Bounds on the pair-binding energy of a seven-site cluster with 11 bonds in the attractive Hubbard model

The seven sites have one orbital each, and the 11 bonds are 1–2–3–4–5–6, 1–4, 2–4, 2–5, 3–6, 3–7 and 5–7. The Hamiltonian is H = −t Σ hᵢⱼ + U Σ nᵢ↑nᵢ↓, where hᵢⱼ = Σσ (c†ᵢσ cⱼσ + h.c.) hops along a bond. Here t = 1 and U = −1, so energies are in units of t.

E(N) is the lowest energy of this finite lattice model with N electrons and any spin. We bound Δ = E(6) + E(4) − 2E(5).

Bounds are rounded outwards (lower ones down, upper ones up). Differences and percentages come from the printed numbers.

The one-electron levels are −3.3943, −1.1263, 0 (twice), 0.7572, 1 and 2.7634, so five free electrons leave an open shell, with one in the two orbitals at 0.

energy | N = 4 | N = 5 | N = 6 | second difference
free electrons | −9.0412 | −9.0412 | −9.0412 | 0.0000
least interaction energy | −2 | −2 | −3 | −1
best determinant found (upper bounds) | −9.627 | −9.905 | −10.689 | −0.506
Lanczos vector (upper bounds) | −9.707 | −9.978 | −10.757 | −0.508

The Lanczos vectors have spins 0, 1/2 and 0. To prove Δ < 0, a lower bound on E(5) must exceed the mean of its neighbours' upper bounds, −10.232. For each N we minimize ⟨H⟩ over moments for which ⟨A†B⟩ is a positive semidefinite matrix and ⟨A†(Σnᵢ − N)⟩ = 0, averaging over the eight permutations of the sites that preserve H, and verify the dual solution in interval arithmetic. For N = 5 every multiplet has a member with total Sᶻ = ½, so that is fixed too. At odd N, operators that lead to an impossible sector are set to annihilate the state. Rung 0 draws A and B from 1, cᵢσ, nᵢ, nᵢ↑nᵢ↓, cᵢ↑cᵢ↓ and the spins Sᵢ, and each later rung adds a family, all together with adjoints, spin-rotated images and i ↔ j.

rung | added | most moments | seconds | E(4) ≥ | E(5) ≥ | E(6) ≥ | Δ ≥ | Δ ≤
0 | – | 120 | 0.1 | −11.042 | −11.042 | −12.042 | −3.128 | 1.620
1 | nᵢ↓cᵢ↑ on the 7 sites | 168 | 0.1 | −9.755 | −10.099 | −10.968 | −0.767 | −0.266
2 | c†ⱼ↓cᵢ↑cᵢ↓ on the 11 bonds | 349 | 0.3 | −9.748 | −10.082 | −10.960 | −0.752 | −0.300
3 | nᵢcⱼ↑ on the 11 bonds | 574 | 0.5 | −9.725 | −10.043 | −10.819 | −0.588 | −0.378
4 | c†ᵢσ cⱼσ′ and cᵢσ cⱼσ′ on the 11 bonds | 729 | 1.0 | −9.721 | −10.034 | −10.814 | −0.579 | −0.396
5 | c†ₖ↓cᵢ↑cᵢ↓ on the 8 pairs i, k two bonds apart | 945 | 1.6 | −9.712 | −10.004 | −10.797 | −0.553 | −0.456
6 | nᵢcₖ↑ on the 8 pairs i, k two bonds apart | 1096 | 2.6 | −9.709 | −9.989 | −10.768 | −0.521 | −0.486
7 | Sᶻᵢcⱼ↑ + S⁻ᵢcⱼ↓ on the 11 bonds | 1501 | 7.4 | −9.708 | −9.986 | −10.763 | −0.515 | −0.492

Rung 1 is the first to prove Δ < 0, so no chemical potential makes N = 5 the ground state. Moving one electron between two separate copies that hold 5 each lowers their total energy by 0.492 to 0.515. The last brackets on the three energies are 0.001, 0.008 and 0.006 wide, which makes that on Δ 0.023 wide, or 4.5% of the trial states' |Δ|.

Rung 7 gives these bounds when it is told less about the sector. With only the mean number fixed, it admits an equal mixture of 4 and 6 electrons, so no list of operators could prove Δ < 0.

rung 7 with | E(4) ≥ | E(5) ≥ | E(6) ≥ | Δ ≥ | Δ ≤
no condition on Sᶻ | −9.708 | −10.105 | −10.763 | −0.515 | −0.254
only ⟨Σnᵢ⟩ = N | −9.708 | −10.242 | −10.763 | −0.515 | 0.020

These are some of the last rung's uncertified moments, with the symmetry-averaged trial states' in brackets.

moment | N = 4 | N = 5 | N = 6
⟨n₁⟩ | 0.765 (0.765) | 0.730 (0.724) | 0.693 (0.687)
⟨n₂⟩ | 0.617 (0.617) | 0.622 (0.624) | 0.628 (0.629)
⟨n₃⟩ | 0.481 (0.481) | 0.551 (0.462) | 0.621 (0.574)
⟨n₆⟩ | 0.519 (0.519) | 0.962 (1.052) | 1.404 (1.453)
Σ⟨nᵢ↑nᵢ↓⟩ | 0.754 (0.752) | 1.047 (1.029) | 1.830 (1.823)

Around other electron numbers, rung 7 gives:

N | E(N) ≥ | E(N) ≤ | Δ ≥ | trial Δ | Δ ≤
2 | −6.985 | −6.984 | – | – | –
3 | −8.232 | −8.231 | −0.231 | −0.229 | −0.227
4 | −9.708 | −9.707 | 1.196 | 1.205 | 1.207
5 | −9.986 | −9.978 | −0.515 | −0.508 | −0.492
6 | −10.763 | −10.757 | 0.537 | 0.553 | 0.565
7 | −10.991 | −10.983 | −0.516 | −0.508 | −0.492
8 | −11.719 | −11.717 | 1.031 | 1.040 | 1.044
9 | −11.412 | −11.411 | – | – | –